H⁻ in a trap: a lower bound from the local energy, built term by term

Electrons 1 and 2 move around a fixed nucleus of charge 1. Their distances from it are a and b, and from each other u, and ∇ acts on the coordinates of both. A harmonic trap of frequency 0.08 pulls both towards the nucleus. E is the ground-state energy. In atomic units
  H = −∇²/2 + V, with V = −1/a − 1/b + 1/u + 2a²/625 + 2b²/625.
A large variational calculation gives E ≈ −0.478683 (computed). The task is to prove a lower bound without a basis set.

Use Hylleraas's coordinates s = a + b, t = a − b and u. Let p = ab, and let c = (a² + b² − u²)/(2ab) be the cosine of the angle at the nucleus. So V = 1/u − s/p + s²/625 + t²/625, and the configurations are |t| ≤ u ≤ s. The lowest state is unique and has no nodes, so it is a function of s, t and u that is even in t. With Δ = ∇²,
  |∇s|² = 2, |∇t|² = 2, |∇u|² = 2, ∇s·∇t = 0, ∇s·∇u = s(1 − c)/u, ∇t·∇u = t(1 + c)/u, Δs = 2s/p, Δt = −2t/p, Δu = 4/u.

The local energy of φ = exp(−S) is
  W = Hφ/φ = V + ΔS/2 − |∇S|²/2.
For any state ψ of this form, integration by parts gives ⟨ψ|H − W|ψ⟩ = ∫|∇ψ − ψ∇φ/φ|²/2 ≥ 0, so E ≥ inf W (Barta's inequality). Here S must be finite inside the region. It may have cusps, but no kink across a surface, which would add a delta function to W. W is concave in the coefficients of S, so optimizing them is a convex problem with one constraint for each configuration, and only a few constraints are active. Adding a multiple of f to S changes W at the rate Δf/2 − ∇S·∇f. It can raise the best bound by at most its coefficient times the sum of these rates, weighted by the active constraints' Lagrange multipliers. Limits are for ε → 0⁺. Where W diverges, the constraint is that its leading coefficient is not negative, and the rates are those of that coefficient. The rates use the printed coefficients. Multipliers and optimized values are only computed. The multipliers add up to 1, apart from those where W diverges, and negligible ones are left out. “Proved” means that W ≥ the bound, with its denominators cleared, was verified rigorously for all configurations by Bernstein subdivision. Proved bounds are rounded down, and the gaps and their percentages come from the bounds and E as printed.

Start with S = αs + βu + γ(a² + b²), for which
  W = (2β + 1)/u + 6γ − β² + (α − 1)s/p + s²/625 + t²/625 − (α + γa + γb)² − (γa − γb)² − βs(1 − c)(α + γa + γb)/u − βt(1 + c)(γa − γb)/u.
With γ = −0.04, β = −0.06 and α = 1.04, E ≥ −0.63 is proved, which leaves a gap of 0.15 to the computed E.
At the optimum, the active constraints are:
  (1) s = 4.4, t = 3.4, u = 3.4 (in line on the same side of the nucleus): multiplier 0.53
  (2) s = 3.6, t = 0, u = 3.6 (in line on opposite sides of the nucleus): multiplier 0.47
  (3) s = 1/ε, t = 0, u = 1/ε (both far away, in line on opposite sides of the nucleus): ε²W → 1/625 − γ², multiplier 2.4
Constraint (1) lies on u = t, where
  W = (2β + 1)/t + 6γ + s²/625 + t²/625 + 4(α − 1)s/(s² − t²) − (α + 0.5γ(s + t) + 0.5γ(s − t))² − (β + 0.5γ(s + t) − 0.5γ(s − t))².

Each new term comes from a scan of simple ones, with constants sized from the variational wave function. Every candidate in turn is added, with all the coefficients roughly optimized, and one is picked by how much of the gap it closes, with a penalty for a long Δf. The other candidates shown are sampled afterwards, favouring those that gain, but leaving out any that beat it or nearly tie. Pairs of the candidates shown are tried too, though some may be skipped. A pair is kept only if it looks clearly better than those tried that include the term picked and have no tiny coefficient. The search also tries dropping a term that it added earlier, or changing any constant in it. These tries are reported only when they are adopted.

Round 1. About 90 candidates are tried for a term δf, including these:
  f = s², Δf = 4 + 4s²/p.
  f = u/(10 + s), Δf = 4/(u(10 + s)) − 2s(1 − c)/(u(10 + s)²) − 2su/(p(10 + s)²) + 4u/(10 + s)³.
  f = u²/(50 + s²), Δf = 12/(50 + s²) − 8s²(1 − c)/(50 + s²)² − 4u²/(50 + s²)² − 4s²u²/(p(50 + s²)²) + 16s²u²/(50 + s²)³.
  f = t²/u, Δf = −4t²(1 + c)/u³ + 4/u − 4t²/(up).
  f = t²/s, Δf = 4/s + 4t²/s³ − 6t²/(sp).
With all the coefficients optimized again:
  f | rates at (1), (2), (3) | weighted sum | best δ | bound
  s² | 6.7, −2.0, 0.16 | 3.0 | 0.0098 | −0.610
  u/(10 + s) | 0.062, −0.079, 0 | −0.0043 | −2.2 | −0.624
  u²/(50 + s²) | 0.114, −0.110, 0 | 0.0087 | 0.58 | −0.623
  t²/u | −3.7, 0.56, 0 | −1.7 | −0.091 | −0.548
  t²/s | −1.7, 0.56, 0 | −0.64 | −0.099 | −0.593
Keep t²/u, so that S = αs + βu + γ(a² + b²) + δt²/u.
With δ = −0.09, γ = −0.004, β = −0.15 and α = 0.87, E ≥ −0.55 is proved, which leaves a gap of 0.071.
At the optimum, the active constraints are:
  (1) s = 4.36, t = 2.57, u = 3.5 (85° apart as seen from the nucleus): multiplier 1
  (2) s = ε, t = 0, u = ε (both at the nucleus, in line on opposite sides of the nucleus): εW → 4α + 2β + 2δ − 3, multiplier 0.046

Round 2. About 90 candidates are tried for a term ηf, including these:
  f = u², Δf = 12.
  f = t²u/s², Δf = 4t²(1 + 2c)/(s²u) + 4u/s² + 12t²u/s⁴ − 8t²u/(s²p).
  f = s².
  f = t²/(5 + s²), Δf = 4/(5 + s²) − 4t²/(p(5 + s²)) − 4t²/(5 + s²)² − 4s²t²/(p(5 + s²)²) + 16s²t²/(5 + s²)³.
One more from the sample is left out, because its weighted sum of rates is unreliable.
With all the coefficients optimized again:
  f | rates at (1), (2) | weighted sum | best η | bound
  u² | 1.5, 0 | 1.5 | 0.015 | −0.530
  t²u/s² | 0.43, 2 | 0.52 | 0.016 | −0.542
  s² | 0.39, 0 | 0.39 | 0.0062 | −0.546
  t²/(5 + s²) | 0.052, 0 | 0.052 | 0.12 | −0.543
Keep u², so that S = αs + βu + γ(a² + b²) + δt²/u + ηu².
With η = 0.015, δ = −0.08, γ = −0.018, β = −0.243 and α = 0.912, E ≥ −0.532 is proved, which leaves a gap of 0.053.
At the optimum, the active constraints are:
  (1) s = 4.05, t = 2.32, u = 3.08 (75° apart as seen from the nucleus): multiplier 0.81
  (2) s = 6.2, t = 4.1, u = 6.2 (in line on opposite sides of the nucleus): multiplier 0.19
  (3) s = ε, t = 0, u = ε (both at the nucleus, in line on opposite sides of the nucleus): εW → 4α + 2β + 2δ − 3, multiplier 0.042
Constraint (2) lies on s = u, where
  W = (2β + 2δ + 1)/u + 6γ + 6η + t²/625 + u²/625 − 8δt²/(u(u² − t²)) + 4(α − 1)u/(u² − t²) − (α + β + 0.5γ(t + u) + 0.5γ(u − t) − δt²/u² + 2ηu)² − (0.5γ(t + u) − 0.5γ(u − t) + 2δt/u)².

Round 3. About 90 candidates are tried for a term ζf, including these:
  f = t⁴/(2 + s)³, Δf = 24t²/(2 + s)³ − 8t⁴/(p(2 + s)³) − 6st⁴/(p(2 + s)⁴) + 24t⁴/(2 + s)⁵.
  f = t²/(2 + s)², Δf = 4/(2 + s)² − 4t²/(p(2 + s)²) − 4st²/(p(2 + s)³) + 12t²/(2 + s)⁴.
  f = su²/(100 + s² + t²).
  f = t²/(10 + t²), Δf = 4/(10 + t²) − 4t²/(p(10 + t²)) − 20t²/(10 + t²)² + 4t⁴/(p(10 + t²)²) + 16t⁴/(10 + t²)³.
With all the coefficients optimized again:
  f | rates at (1), (2), (3) | weighted sum | best ζ | bound
  t⁴/(2 + s)³ | 0.25, 0.33, 0 | 0.27 | 0.0093 | −0.528
  t²/(2 + s)² | 0.031, 0.028, 0 | 0.030 | 0.33 | −0.522
  su²/(100 + s² + t²) | 0.117, −0.521, 0 | −0.0042 | no gain (meaning under about 1% of what is left to gain)
  t²/(10 + t²) | −0.12, −0.087, 0 | −0.11 | −0.13 | −0.520
Keep t²/(10 + t²), so that S = αs + βu + γ(a² + b²) + δt²/u + ηu² + ζt²/(10 + t²).
With ζ = −0.13, η = 0.01, δ = −0.07, γ = −0.01, β = −0.21 and α = 0.89, E ≥ −0.521 is proved, which leaves a gap of 0.042.
At the optimum, the active constraints are:
  (1) s = 4.26, t = 2.56, u = 3.14 (65° apart as seen from the nucleus): multiplier 0.62
  (2) s = 4.5, t = 0, u = 4.5 (in line on opposite sides of the nucleus): multiplier 0.38
  (3) s = ε, t = 0, u = ε (both at the nucleus, in line on opposite sides of the nucleus): εW → 4α + 2β + 2δ − 3, multiplier 0.073
Constraint (2) lies on s = u, t = 0, where
  W = (4α + 2β + 2δ − 3)/u + 6γ + ζ/5 + 6η + u²/625 − (α + β + γu + 2ηu)².

Round 4. About 90 candidates are tried for a term κf, including these:
  f = t²/s.
  f = t²u/(2 + s)², Δf = 4t²(2 + c)/(u(2 + s)²) + 4u/(2 + s)² − 4t²u/(p(2 + s)²) + 4st²(c − 1)/(u(2 + s)³) − 4st²u/(p(2 + s)³) + 12t²u/(2 + s)⁴.
  f = u²/(s + u), Δf = 4(3s³ − st² − 2su² − 2t²u)/((s + u)²(s² − t²)).
  f = t²/(1 + u), Δf = 4/(1 + u) − 4t²/(p(1 + u)) − 4t²(2 + c)/(u(1 + u)²) + 4t²/(1 + u)³.
  f = t²/(5 + t²), Δf = 4/(5 + t²) − 4t²/(p(5 + t²)) − 20t²/(5 + t²)² + 4t⁴/(p(5 + t²)²) + 16t⁴/(5 + t²)³.
With all the coefficients optimized again:
  f | rates at (1), (2), (3) | weighted sum | best κ | bound
  t²/s | 0.17, 0.44, 2 | 0.42 | 0.019 | −0.513
  t²u/(2 + s)² | 0.26, 0.21, 0 | 0.24 | 0.0086 | −0.518
  u²/(s + u) | 0.36, −0.61, 0.5 | 0.028 | 0.20 | −0.515
  t²/(1 + u) | −0.36, 0.36, 0 | −0.086 | −0.020 | −0.518
  t²/(5 + t²) | −0.18, 0.4, 0 | 0.040 | 0.076 | −0.517
Keep t²/s, so that S = αs + βu + γ(a² + b²) + δt²/u + ηu² + ζt²/(10 + t²) + κt²/s.
With κ = 0.02, ζ = −0.13, η = 0.012, δ = −0.08, γ = −0.012, β = −0.232 and α = 0.9, E ≥ −0.515 is proved, which leaves a gap of 0.036.
At the optimum, the active constraints are:
  (1) s = 3.99, t = 2.03, u = 2.84 (71° apart as seen from the nucleus): multiplier 0.62
  (2) s = 5.7, t = 0, u = 5.7 (in line on opposite sides of the nucleus): multiplier 0.15
  (3) s = 3.4, t = 0, u = 2.4 (90° apart as seen from the nucleus): multiplier 0.15
  (4) s = 6.12, t = 5.28, u = 6.12 (in line on opposite sides of the nucleus): multiplier 0.08
  (5) s = ε, t = 0, u = ε (both at the nucleus, in line on opposite sides of the nucleus): εW → 4α + 2β + 2δ + 2κ − 3, multiplier 0.038
  (6) s = ε + ε², t = ε, u = ε (both at the nucleus, in line on the same side of the nucleus): ε²W → 2α − 4δ − 6κ − 2, multiplier 0.036
Constraint (3) lies on t = 0, where
  W = 2(2α + κ − 2)/s + (2β + 2δ + 1)/u + 6γ + ζ/5 + 6η + s²/625 − (s² − u²)(β + 2ηu)²/s² − (α + βu/s + γs + 2ηu²/s)².

Round 5. About 90 candidates are tried for a term νf, including these:
  f = t²/(1 + u)², Δf = 4/(1 + u)² − 4t²/(p(1 + u)²) − 8t²(2 + c)/(u(1 + u)³) + 12t²/(1 + u)⁴.
  f = u²/(2 + s)², Δf = 12/(2 + s)² − 8s(1 − c)/(2 + s)³ − 4su²/(p(2 + s)³) + 12u²/(2 + s)⁴.
  f = u/(5 + s)², Δf = 4/(u(5 + s)²) − 4s(1 − c)/(u(5 + s)³) − 4su/(p(5 + s)³) + 12u/(5 + s)⁴.
  f = u²/(10 + s), Δf = 12/(10 + s) − 4s(1 − c)/(10 + s)² − 2su²/(p(10 + s)²) + 4u²/(10 + s)³.
With all the coefficients optimized again:
  f | rates at (1), (2), (3), (4), (5), (6) | weighted sum | best ν | bound
  t²/(1 + u)² | −0.0072, 0.045, 0.17, −0.089, 0, 0 | 0.021 | no gain
  u²/(2 + s)² | 0.11, −0.12, 0.040, −0.38, 0, 0 | 0.026 | 0.093 | −0.512
  u/(5 + s)² | 0.0054, −0.0033, 0.000086, −0.019, 0.08, 0 | 0.0044 | 1.4 | −0.511
  u²/(10 + s) | 0.250, −0.661, 0.115, −1.04, 0, 0 | −0.010 | no gain
Keep u/(5 + s)², so that S = αs + βu + γ(a² + b²) + δt²/u + ηu² + ζt²/(10 + t²) + κt²/s + νu/(5 + s)².
With ν = 1, κ = 0.014, ζ = −0.14, η = 0.013, δ = −0.077, γ = −0.01, β = −0.252 and α = 0.896, E ≥ −0.512 is proved, which leaves a gap of 0.033.
At the optimum, the active constraints are:
  (1) s = 4.2, t = 2.19, u = 2.91 (65° apart as seen from the nucleus): multiplier 0.55
  (2) s = 3.27, t = 0, u = 2.25 (87° apart as seen from the nucleus): multiplier 0.18
  (3) s = 6.2, t = 5.4, u = 6.2 (in line on opposite sides of the nucleus): multiplier 0.13
  (4) s = 7.3, t = 0, u = 7.3 (in line on opposite sides of the nucleus): multiplier 0.08
  (5) s = 1.13, t = 0, u = 1.13 (in line on opposite sides of the nucleus): multiplier 0.06

Round 6. About 80 candidates are tried for a term τf, including these:
  f = t⁴/(5 + s)⁴, Δf = 24t²/(5 + s)⁴ − 8t⁴/(p(5 + s)⁴) − 8st⁴/(p(5 + s)⁵) + 40t⁴/(5 + s)⁶.
  f = t²u/(10 + s)², Δf = 4t²(2 + c)/(u(10 + s)²) + 4u/(10 + s)² − 4t²u/(p(10 + s)²) + 4st²(c − 1)/(u(10 + s)³) − 4st²u/(p(10 + s)³) + 12t²u/(10 + s)⁴.
  f = ln(1 + a) + ln(1 + b), Δf = 2/(a(1 + a)) − 1/(1 + a)² + 2/(b(1 + b)) − 1/(1 + b)².
  f = s²/(10 + s), Δf = 4/(10 + s) + 4s²/(p(10 + s)) − 8s/(10 + s)² − 2s³/(p(10 + s)²) + 4s²/(10 + s)³.
  f = ln(3 + u), Δf = 4/(u(3 + u)) − 2/(3 + u)².
  f = u³/(10 + s)², Δf = 24u/(10 + s)² − 12su(1 − c)/(10 + s)³ − 4su³/(p(10 + s)³) + 12u³/(10 + s)⁴.
  f = u²/(5 + s²), Δf = 12/(5 + s²) − 8s²(1 − c)/(5 + s²)² − 4u²/(5 + s²)² − 4s²u²/(p(5 + s²)²) + 16s²u²/(5 + s²)³.
With all the coefficients optimized again:
  f | rates at (1), (2), (3), (4), (5) | weighted sum | best τ | bound
  t⁴/(5 + s)⁴ | 0.0077, 0, −0.069, 0, 0 | −0.0047 | −0.31 | −0.510
  t²u/(10 + s)² | 0.048, 0.026, −0.70, 0.049, 0.018 | −0.055 | −0.041 | −0.509
  ln(1 + a) + ln(1 + b) | −0.22, −0.24, 0.77, −0.26, 0.99 | −0.026 | no gain
  s²/(10 + s) | −0.070, −0.019, 0.72, −0.61, 0.57 | 0.037 | 0.022 | −0.510
  ln(3 + u) | 0.038, −0.023, −0.15, −0.13, 0.041 | −0.011 | −1.1 | −0.505
  u³/(10 + s)² | 0.13, 0.069, −0.62, −0.47, 0.052 | −0.031 | −0.12 | −0.509
  u²/(5 + s²) | 0.22, 0.086, −0.65, −0.097, 0.036 | 0.046 | 0.035 | −0.510
Keep ln(3 + u), so that S = αs + βu + γ(a² + b²) + δt²/u + ηu² + ζt²/(10 + t²) + κt²/s + νu/(5 + s)² + τ ln(3 + u).
With τ = −1.1, ν = 3.6, κ = 0.017, ζ = −0.13, η = 0.004, δ = −0.078, γ = −0.014, β = −0.055 and α = 0.928, E ≥ −0.507 is proved, which leaves a gap of 0.028.

In all, S = 0.928s − 0.055u − 0.014(a² + b²) − 0.078t²/u + 0.004u² − 0.13t²/(10 + t²) + 0.017t²/s + 3.6u/(5 + s)² − 1.1 ln(3 + u)
gives E ≥ −0.507. The gap is 19% of the first one. Optimized, all the terms give −0.505, and leaving out one that was added earlier would give:
  without t²/u: −0.559
  without u²: −0.507
  without t²/(10 + t²): −0.515
  without t²/s: −0.510
  without u/(5 + s)²: −0.513